An exciton in a polarizable monolayer in a magnetic field

The Rytova–Keldysh attraction with screening length r₀ = 0.5 is v = ∫₀^∞ e^(−t) dt/√(r² + 0.25t²). In excitonic units the relative motion in the continuum plane has H = −½∇² + V, with V = −v + 0.005r² for equal masses and zero pseudomomentum in a field B = 0.2. Enclose E, the lowest level with angular momentum m = 1.

Bounds are rounded outwards (lower ones down, upper ones up), and coefficients so as to lower each tangent and raise the parabola. Gaps and percentages come from the printed numbers.

On radial functions, with measure r dr, H = −½(d²/dr² + (1/r)d/dr) + 0.5/r² + V. Near 0, v ≈ 2 ln(0.5615/r) + 4r, and far out v ≈ 1/r − 0.25/r³. Since V ≥ −1/r, the Coulomb level with no nodes, n = 3/2, gives E ≥ −1²/(2·1.5²) = −2/9. V is convex in 1/r, so it lies above its tangent at r = 2.2, 0.0442 − 1.006/r. Hence E ≥ 0.0442 − 1.006²/(2·1.5²) ≥ −0.1807. V is concave in r², so it lies below the parabola −0.4533 + 0.01939r² that touches at r = 3.2. Its frequency is ω = √0.03878, so E ≤ −0.4533 + 2ω ≤ −0.0594.

The positive function ψ = r (r + 10)^(11) exp(−1.56r) has
  Hψ/ψ = V − 1.2168 + 0.69/r + 18.81/(r + 10) − 55/(r + 10)².
Interval arithmetic shows that this exceeds −0.15 everywhere, so by Barta's theorem E does too.
Some values, each from the unrounded v:
r | r·v | V | tangent | parabola | Hψ/ψ
0.08 | 0.334 | −4.18 | −12.5 | −0.453 | 4.55
0.3 | 0.637 | −2.12 | −3.31 | −0.452 | 0.270
0.7 | 0.822 | −1.17 | −1.39 | −0.444 | −0.126
1 | 0.881 | −0.876 | −0.962 | −0.434 | −0.148
2 | 0.955 | −0.457 | −0.459 | −0.376 | −0.144
3 | 0.977 | −0.281 | −0.291 | −0.279 | −0.146
4 | 0.986 | −0.167 | −0.207 | −0.143 | −0.148
7 | 0.995 | 0.103 | −0.0995 | 0.497 | −0.0992
10 | 0.998 | 0.400 | −0.0564 | 1.49 | 0.0554

Temple's E ≥ ⟨H⟩ − variance/(ρ − ⟨H⟩) needs a floor ρ under all but one level of m = 1. The tangent at r = 4.1, with n = 5/2, gives 0.2462 − 1.652²/(2·2.5²) ≥ 0.0278. That is used as ρ. The trial φ = r (1 + r)exp(−r) has Hφ = r (2 − 0.5r)exp(−r) + Vφ, so ⟨H⟩ ≈ 0.25000 − 0.43631 + 0.04375 = −0.14256, the first term being kinetic, with variance 0.00129. Subtracting 0.00129/0.170 gives E ≥ −0.1502.

Lehmann's and Ritz's bounds from r (1 + αr)exp(−αr), with a geometric sequence of α chosen afresh in each row. The moments (uncertified) are Ritz's, and the variance is that of the mixture with the highest Temple bound. Gaps are relative to the last ⟨v⟩.
functions | first α | ratio | ⟨r⟩ | ⟨v⟩ | variance | lower | upper | gap/⟨v⟩ | seconds, given the α
1 | 1 | – | 2.70 | 0.436 | 0.0013 | −0.1502 | −0.1425 | 0.018 | 0.01
2 | 1 | 3 | 2.69 | 0.438 | 3.9e-4 | −0.1449 | −0.1426 | 0.0054 | 0.01
3 | 1 | 1.5 | 2.77 | 0.428 | 1.3e-4 | −0.14375 | −0.14299 | 0.0018 | 0.1
5 | 0.7 | 1.3 | 2.75 | 0.429 | 6.9e-5 | −0.14358 | −0.14317 | 9.6e-4 | 0.02
8 | 1 | 1.2 | 2.75 | 0.429 | 2.2e-6 | −0.143206 | −0.143193 | 3.0e-5 | 0.03
12 | 1 | 1.2 | 2.75 | 0.429 | 1.8e-7 | −0.14319411 | −0.14319310 | 2.4e-6 | 0.04
17 | 0.7 | 1.2 | 2.75 | 0.429 | 1.7e-8 | −0.143193250 | −0.143193154 | 2.2e-7 | 0.06

So −0.143193250 ≤ E ≤ −0.143193154. Half of the variance comes from r < 0.45 with one function, and from r < 0.078 with 17. Relative to ⟨v⟩, the earlier lower bounds fall short of the best upper one by 18% (Coulomb), 8.7% (tangent) and 1.6% (Barta).

Varying B:
B | tangent | parabola | lower | upper
0.07 | −0.2039 | −0.1118 | −0.18888 | −0.18887
0.14 | −0.1936 | −0.0872 | −0.16788 | −0.16786
0.2 | −0.1807 | −0.0594 | −0.14320 | −0.14319
0.28 | −0.1583 | −0.016 | −0.10390 | −0.10389
0.56 | −0.0536 | 0.166 | 0.06634 | 0.06639